The Neumann gap of a pentomino

· A ·
B C D
· E ·

With ∂ψ/∂n = 0 on the boundary of these 5 unit squares, the continuum −∇² has λ₁ = 0. Bound λ₂. How good are the upper bounds from its area and moments?

Bounds are rounded outwards (lower ones down, upper ones up). Widths and ratios come from the printed bounds.

Let m be the mean of ψ on a square. Over adjacent pairs, Σ(m − m′)² ≤ ∫|∇ψ|², and the variance within the squares is at most ∫|∇ψ|²/π². Adding the variances between and within them gives 1/λ₂ ≤ 1/a + 1/π², where a is the gap of the squares' graph Laplacian.

The graph is a tree. Join every pair of squares by its path. By Cauchy–Schwarz, 5/a is at most the largest total length of the paths through one link.

link | smaller side | sizes | each side's summed distances to it | total length
AC | A | 1, 4 | 0, 3 | 4 + 3 = 7
BC | B | 1, 4 | 0, 3 | 4 + 3 = 7
CD | D | 1, 4 | 0, 3 | 4 + 3 = 7
CE | E | 1, 4 | 0, 3 | 4 + 3 = 7

So a ≥ 5/7 and λ₂ ≥ 0.666. The Laplacian has the diagonal (1, 1, 4, 1, 1). With 0.999 taken off it, the pivots are 0.0010, 0.0010, −1997, 0.0015, 0.0013. Only C's is negative, so a > 0.999 and λ₂ ≥ 0.907. From above, try a bilinear ψ with these corner values:

  ·   3   0   ·
−21  −7   8  21
−21  −8   7  21
  ·   0  −3   ·

Summed from A to E, ∫|∇ψ|² = (546 + 1096 + 1356 + 1096 + 546)/6 = 2320/3, ∫ψ² = (228 + 7858 + 678 + 7858 + 228)/36 = 8425/18 and ∫ψ = 0. Without its mean, ψ gives λ₂ ≤ 1.66. On triangles of diameter h, Crouzeix–Raviart elements with Liu's correction, and conforming linear ones, give these lower and upper bounds:

h | edges | lower | upper | width/upper | time
1 | 36 | 1.04 | 1.66 | 37% | 5 ms
1/2 | 132 | 1.21 | 1.43 | 15% | 9 ms
1/4 | 504 | 1.274 | 1.355 | 6.0% | 20 ms
1/8 | 1968 | 1.298 | 1.329 | 2.3% | 70 ms (also bounding λ₃ to λ₆)

From the picture's lower left corner, the centroid is (3/2, 3/2), the variances of x and y are 29/60 and 29/60, and their covariance is 0. So y, less its mean, gives λ₂ ≤ 2.07, which is 1.6 times the table's 1.329. The disc of equal area (Szegő–Weinberger) gives 1.8412²π/5 ≤ 2.14, or 1.6 times.